Quantum free energy of scalar vibrations on a three-dimensional net with coordination 3, 4 and 5 at T = 1/2

The infinite net has sites A, B, C and D in each cell (r₁,r₂,r₃). The bonds are A–B, A–B(0,1,0), A–D(0,0,−1), B–C, B–C(0,−1,0), C–D, C–D(1,0,0), C–D(0,−1,0) and their translates, where a bare letter means cell 0. Each site has one displacement u, with mass 1 on A, B, C and 4 on D. Bonds have energy ½κ(u − u′)², with κ = 1 on every bond. With ħ and Boltzmann's constant 1, bound W, the excess of the quantum over the classical free energy per mode.

Bounds are rounded outwards (lower ones down, upper ones up), and the gaps between them come from the printed numbers. The factor by which the site weights grow is rounded up to a multiple of 1/2.

W is the mean of g = T ln(sinh y/y), y = √x, over the eigenvalues x = ω² of D, the matrix of force constants with each row divided by the mass of its site. As a sum of T ln(1 + x/ν²) over Matsubara frequencies ν, g(x) has derivatives of alternating sign. The absolute entries of D map the site weights (3, 6, 7, 1) to (22, 44, 50, 7), at most 15/2 times as much, so x ≤ 15/2.

Site A has one spring to mass 4 and two springs to mass 1, so Dᵢᵢ = 3 and (D²)ᵢᵢ = 3² + 1/4 + 2×1 = 45/4.
Site B has four springs to mass 1, so Dᵢᵢ = 4 and (D²)ᵢᵢ = 4² + 4×1 = 20.
Site C has three springs to mass 4 and two springs to mass 1, so Dᵢᵢ = 5 and (D²)ᵢᵢ = 5² + 3×1/4 + 2×1 = 111/4.
Site D has four springs to mass 1, so Dᵢᵢ = 1 and (D²)ᵢᵢ = 1² + 4×1/4 = 2.

For k = 0, 1, …, the moments mₖ = ⟨xᵏ⟩ begin 1, 13/4, 61/4, 659/8, 7655/16, 46577/16, 585485/32, 7533097/64. The means of (15/2 − x)xᵏ begin 17/4, 73/8, 32, 1115/8, 21671/32, 56585/16.

A Gauss, Radau or Lobatto rule replaces the spectrum by a few weighted nodes with the same moments up to order K, fixing none, one or both ends of x's range as nodes. The others are the roots of a polynomial that is orthogonal under the weight which vanishes at those ends. The rule integrates a Hermite interpolant of g, whose remainder has one sign, so rules with a node at 0 give lower bounds and the others upper bounds.
K = 1: Lobatto gives (17/30) g(0) + (13/30) g(15/2), so W ≥ 0.223.
   Gauss gives g(13/4), so W ≤ 0.247.
K = 2: Radau gives (75/244) g(0) + (169/244) g(61/13), so W ≥ 0.2378.
   Radau gives (289/364) g(73/34) + (75/364) g(15/2) ≈ 0.1331 + 0.1065, so W ≤ 0.2396.
K = 3: Lobatto gives (225/1024) g(0) + 0.651628 g(256/73) + (75/583) g(15/2) ≈ 0 + 0.172108 + 0.066498, so W ≥ 0.23860.
   Gauss, from the roots of 2x² − 14x + 15, gives 0.557354 g((7 − √19)/2) + 0.442646 g((7 + √19)/2) ≈ 0.058841 + 0.179944, so W ≤ 0.23879.
K = 4: Radau, from the roots of 2250x² − 19117x + 32674, gives 0.1486 g(0) + 0.52336637 g(2.3705603) + 0.3280063 g(6.125884) ≈ 0 + 0.0962656 + 0.1424426, so W ≥ 0.238708.
   Radau, from the roots of 3375x² − 19222x + 15859, gives 0.4510229 g(1.000962) + 0.4700621 g(4.694445) + 0.078915 g(15/2) ≈ 0.0364404 + 0.1614943 + 0.0407921, so W ≤ 0.238727.

Gaps are relative to the last row's midpoint, W ≈ 0.239.
K | W ≥ | W ≤ | gap/W
5 | 0.2387177 | 0.2387199 | 0.00092%
6 | 0.23871913 | 0.23871935 | 9.2×10⁻⁵%
These rules and 16 exact moments took 0.1 s. The Wigner–Kirkwood series begins 13/48 − 61/1440 + 659/45360 − 1531/241920 ≈ 0.2367. Over a range of T, K = 6 gives:
T | W ≥ | W ≤
2 | 0.067060 | 0.067061
1 | 0.130531 | 0.130532
1/2 | 0.238719 | 0.238720
1/4 | 0.383154 | 0.383201
1/8 | 0.52546 | 0.52633

Doubling the mass of every B changes the moments to 1, 11/4, 45/4, 427/8, 4323/16, …, and K = 6 then gives 0.20480418 ≤ W′ ≤ 0.20480429. The reduced isotopic partition-function ratio r per B has ln r = 4(W − W′)/T, so 0.2713187 ≤ ln r ≤ 0.2713214, where Bigeleisen and Mayer's first-order formula gives 0.333.